Weighted clusters for the SU(3) Heisenberg model on the J₁–J₂ face-centred cubic lattice, J = (1, 0.6)

SU(3) spins, each with three colours, sit on the infinite J₁–J₂ face-centred cubic lattice. Its 3D cell has one site (A), and A(1,0,0) is A shifted by (1,0,0) cells. Each cell's nine bonds form two symmetry classes:
class 1, J₁ = 1: A–A(1,0,0), A–A(0,1,0), A–A(0,0,1), A–A(1,−1,0), A–A(1,0,1), A–A(0,1,1) (first neighbours, making a connected net)
class 2, J₂ = 0.6: A–A(1,1,1), A–A(1,−1,1), A–A(1,−1,−1) (second neighbours, making separate nets)
H = Σ J Pᵢⱼ counts each bond once. Pᵢⱼ swaps two sites' colours. Bound the ground-state energy per site, e.

Bounds are rounded outwards (lower ones down, upper ones up), and a tiny safety margin can shift even round values. Gaps and percentages come from the printed numbers.

Let p₁, p₂ be the means of ⟨P⟩ over each class. Then e = 6p₁ + 1.8 p₂. The contents of Young diagrams with at most three rows show 12p₁ ≥ −2 on a twelve-arm star and 12p₁ + 6p₂ ≥ −2 on an 18-arm star. Multiplying by 0.2 and 0.3 and summing gives e ≥ −1.0000.

Any state bounds e from above. These repeat a unit along the given cell vectors, perhaps with commuting or disjoint gates on top, so that interval arithmetic can evaluate them on the infinite lattice.
optimized unit | repeated by | e ≤
six unentangled spins | (2,−1,0) (1,0,2) (1,−2,0) | 1.5327
one 6-site cluster | (2,−1,0) (1,0,2) (1,−2,0) | 1.1317
one 9-site cluster joined by three 3-site gates | (2,−1,0) (1,2,1) (1,0,2) | 1.0571

For Anderson's cluster bound, spread one cell's total couplings, 6 for p₁ and 1.8 for p₂, over the matching terms in a cluster, to make an operator W. Averaged over its symmetry copies, ⟨W⟩ = e in the ground state, so e ≥ λ for its lowest eigenvalue λ. The weights can be tuned, and other terms added with weights that cancel over equivalent places, since neither changes that average. These are five of 38 clusters tried with tuned weights, each the best trade-off of bound and simplicity in its size range, except IV, picked as a weaker contrast:
I, a 5-site simplex: A, A(1,0,0), A(0,0,−1), A(1,−1,0), A(0,−1,−1)
II, a 6-site simplex with one of its 38 neighbours: A, A(1,0,0), A(0,0,−1), A(1,−1,0), A(0,−1,−1), A(1,−1,−1), A(−1,−2,−2)
III, a tetrahedron with five of its 38 neighbours: A, A(1,0,0), A(0,−1,−1), A(1,−1,−1), A(−1,−2,−2), A(0,0,−1), A(1,−1,0), A(−1,−1,−1), A(0,−2,−2)
IV, a 5-site simplex with four of its 38 neighbours: A, A(1,0,0), A(0,0,−1), A(1,−1,0), A(0,−1,−1), A(−1,0,0), A(0,0,1), A(−1,1,0), A(0,1,1)
V, a 6-site simplex with five of its 38 neighbours: A, A(1,0,0), A(0,0,−1), A(1,−1,0), A(0,−1,−1), A(1,−1,−1), A(−1,−2,−2), A(−1,−1,−1), A(0,−2,−1), A(−1,−1,−2), A(0,−2,−2)

The table has certified lower bounds on e, with the number of free weights in brackets. The gap is from a row's best bound to the best trial state's energy, relative to 1.5429, that state's depth below the infinite-temperature energy 2.6.
cluster | sites | bonds by class | equal weights | tuned weights | added pair terms | added three-site terms | gap | seconds
I | 5 | 8+2 | −1.8001 | −1.8001 (1) | none free | −1.8001 (2) | 185% | 0.1
II | 7 | 12+4 | −1.6316 | −1.4286 (4) | none free | −1.4245 (8) | 161% | 0.5
III | 9 | 16+7 | −2.0325 | −0.9592 (11) | −0.9580 (13) | −0.8340 (37) | 123% | 5
IV | 9 | 16+8 | −1.5740 | −1.1128 (2) | none free | −1.0131 (4) | 134% | 0.9
V | 11 | 24+10 | −1.2669 | −0.4993 (4) | none free | not run | 101% | 5
On V, tuned weights close 33% of the gap from −1.2669 and added pair terms none.

Number the sites of V from 1 to 11. Each row's terms share its weight evenly.
for | terms | equal weight | mean in a ground state of that W | tuned weight
p₁ | 1–2, 2–3, 2–4, 2–6, 7–8, 7–9, 7–10, 7–11 | 2 | −0.488 | 1.0266
p₁ | 1–3, 1–4, 3–6, 4–6, 8–9, 8–10, 9–11, 10–11 | 2 | −0.393 | 1.16
p₁ | 1–5, 3–5, 4–5, 5–6, 5–8, 5–9, 5–10, 5–11 | 2 | −0.192 | 3.8134
p₂ | 1–6, 3–4, 8–11, 9–10 | 0.72 | 0.944 | 0.58
p₂ | 1–8, 3–10, 4–9, 6–11 | 0.72 | −0.107 | 0.3107
p₂ | 2–5, 5–7 | 0.36 | 0.770 | 0.9093
Equal weights let p₂ be −0.107 on 1–8 but 0.944 on the equivalent 1–6. Tuning gives these two terms the weights 0.078 and 0.15, and both means become −0.141 in a mixture of the tuned W's lowest states. For the Young diagrams [4,4,3], [5,5,1], [5,4,2], [6,4,1], [5,3,3], W's lowest levels are −0.4993, −0.4993, −0.4603, −0.4125, −0.3007, and no other sector goes below the least of them. With these rounded weights, interval Cholesky factorization proves W ≥ −0.4993, so e ≥ −0.4993.

So −0.4993 ≤ e ≤ 1.0571, which is 0.4756 to 2.0320 below the unentangled state's 1.5327.
uncertified mean | optimum of cluster V | best trial state | difference × coefficient in e
p₁ | −0.0410 | 0.0757 | 0.7002
p₂ | −0.1409 | 0.3348 | 0.8563
The last column adds up to 1.5565, which differs from cluster V's gap of 1.5564 owing to rounding.

Retuning cluster III, without added terms, at other values of J₂ gives these bounds, beside its uncertified means:
J₂ | e ≥ | p₁ | p₂
0 | −1.9250 | −0.32 | 0.79
0.2 | −1.4710 | −0.32 | 0.72
0.4 | −1.0911 | −0.27 | 0.42
0.8 | −1.0355 | −0.06 | −0.27
1 | −1.2543 | 0.01 | −0.43
1.4 | −1.8223 | 0.04 | −0.49